Charge transfer with five strictly correlated electrons on 11 sites of a triangular lattice

A finite lattice model has five electrons, at most one per site. Along two unit vectors at 60°, the sites are A (1,0), B (0,1), C (1,1), D (5,0), E (4,1), F (6,1), G (4,2), H (5,2), J (3,3), K (4,3), L (3,4):

   A       D
  B C     E   F
           G H
          J K
           L

The gate-screened pair energy 100(1/r − 1/√(r² + 36)) is rounded to w = 84, 42, 34, 23, 18, 14, 13, 11, 9, 9, 7, 7, 6, 6, 5 at squared distances r² = 1, 3, 4, 7, 9, 12, 13, 16, 19, 21, 25, 27, 28, 31, 36. For 0 ≤ x ≤ 0.6 the mean occupations are ρ = A 0.2 + x, B 0.5, C 0.4, D 0.5, E 0.6 − x, F 0.5, G x, H 0.4, J 0.5, K 0.8 − x, L 0.6. A plan is a mixture of configurations (lists of occupied sites) with these means, and V(x) is the least mean repulsion of any plan.

The pair energies are
   B  C  D  E  F  G  H  J  K  L
A 84 84 11 13  6  9  6  9  7  6
B    84  9 11  5  9  6  9  6  7
C       13 18  7 13  9 14  9  9
D          84 42 42 34 23 23 14
E             34 84 42 42 34 23
F                42 84 23 34 18
G                   84 84 84 42
H                      42 84 34
J                         84 84
K                            84

Lower bounds. For a potential u on the sites, let c be the least of repulsion minus summed u over the 462 configurations. Averaging over a plan gives V(x) ≥ c + Σ u_i ρ_i(x), a line of slope u_A + u_G − u_E − u_K. Each u below is optimal at the stated x, and a configuration that attains c is in brackets.
1. At x = 0, u = (5, 2, 16, 39, 63, 0, 78, 62, 60, 94, 34) has c = 295 − 232 = 63 (ACDGK) and Σuρ = 216.1 − 74x, so V ≥ 279.1 − 74x.
2. At x = 0.6, u = (7, 6, 15, 1, 25, 0, 108, 60, 89, 92, 36) has c = 284 − 214 = 70 (ABDGK) and Σuρ = 189.6 − 2x, so V ≥ 259.6 − 2x.
3. Lines 1 and 2 cross at x ≈ 0.27, where u = (4, 1, 15, 1, 25, 0, 78, 60, 59, 91, 33) has c = 295 − 189 = 106 (ACDGK) and Σuρ = 168.9 − 34x, so V ≥ 274.9 − 34x.
4. Lines 1 and 3 cross at x ≈ 0.11, where u = (4, 1, 15, 1, 25, 0, 78, 62, 59, 93, 33) has c = 295 − 191 = 104 (ACDGK) and Σuρ = 171.3 − 36x, so V ≥ 275.3 − 36x.
5. Lines 2 and 3 cross at x ≈ 0.48, where u = (7, 6, 15, 1, 25, 0, 81, 60, 62, 92, 36) has c = 284 − 187 = 97 (ABDGK) and Σuρ = 176.1 − 29x, so V ≥ 273.1 − 29x.
6. Lines 3 and 5 cross at x = 0.36, where u = (6, 3, 15, 1, 25, 0, 78, 60, 59, 91, 33) has c = 233 − 129 = 104 (ABDHJ) and Σuρ = 170.3 − 32x, so V ≥ 274.3 − 32x.

Upper bounds. At both ends, and wherever the highest line changes, a plan attains it:
x = 0: 0.3 CEFKL + 0.2 BDHJK + 0.1 ACDHJ + 0.1 ADHJL + 0.1 BDEKL + 0.1 BEFJK + 0.1 BEFKL costs 0.3·270 + 0.2·320 + 0.1·245 + 0.1·263 + 0.1·295 + 0.1·282 + 0.1·256 = 279.1.
Lines 1 and 4, x = 3.8/38 = 0.1: 0.2 ADHJL + 0.2 BEFKL + 0.2 CEFKL + 0.1 ACDHJ + 0.1 BCDGK + 0.1 BDHJK + 0.1 BEFJK costs 0.2·263 + 0.2·256 + 0.2·270 + 0.1·245 + 0.1·292 + 0.1·320 + 0.1·282 = 271.7.
Lines 4 and 3, x = 0.4/2 = 0.2: 0.3 BEFKL + 0.2 ADHJL + 0.1 ACDHJ + 0.1 ACGHL + 0.1 BCDGK + 0.1 BEFJK + 0.1 CDFJK costs 0.3·256 + 0.2·263 + 0.1·245 + 0.1·296 + 0.1·292 + 0.1·282 + 0.1·272 = 268.1.
Lines 3 and 6, x = 0.6/2 = 0.3: 0.2 ADHJL + 0.2 BEFKL + 0.1 ACDHJ + 0.1 ACFGL + 0.1 ACGHL + 0.1 BCDGK + 0.1 BDFJK + 0.1 BEFJK costs 0.2·263 + 0.2·256 + 0.1·245 + 0.1·236 + 0.1·296 + 0.1·292 + 0.1·258 + 0.1·282 = 264.7.
Lines 6 and 5, x = 1.2/3 = 0.4: 0.2 ACFGL + 0.2 ADHJL + 0.1 ABDHJ + 0.1 ACGHL + 0.1 BCDGK + 0.1 BDFJK + 0.1 BEFJK + 0.1 BEFKL costs 0.2·236 + 0.2·263 + 0.1·233 + 0.1·296 + 0.1·292 + 0.1·258 + 0.1·282 + 0.1·256 = 261.5.
Lines 5 and 2, x = 13.5/27 = 0.5: 0.3 ACFGL + 0.2 ADHJL + 0.1 ABDHJ + 0.1 ABGHL + 0.1 BCDGK + 0.1 BDFJK + 0.1 BEFJK costs 0.3·236 + 0.2·263 + 0.1·233 + 0.1·287 + 0.1·292 + 0.1·258 + 0.1·282 = 258.6.
x = 0.6: 0.3 ACFGL + 0.2 ADHJL + 0.1 ABDHJ + 0.1 ABFGJ + 0.1 ABGHL + 0.1 BCDGK + 0.1 BDFJK costs 0.3·236 + 0.2·263 + 0.1·233 + 0.1·280 + 0.1·287 + 0.1·292 + 0.1·258 = 258.4.
Mixing neighbouring plans attains it in between, so V is exact throughout. Its greatest sag below its end-to-end chord is 4.1, and relative to that the largest gap was 162% with 2 lines, 14% with 3 or 4 and 2.9% with 5.

At a kink two potentials are optimal, so their difference stops a combination of counts n from fluctuating:
x | slope | in every optimal plan
0.1 | −74 → −36 | n(FGH) − 37n(DE) = −36
0.2 | −36 → −34 | n(HK) = 1
0.3 | −34 → −32 | n(AB) = 1
0.4 | −32 → −29 | 3n(BGJL) + n(AK) = 7
0.5 | −29 → −2 | n(GJ) = 1
For any bias b between −74 and −36, V(x) − bx is least at x = 0.1.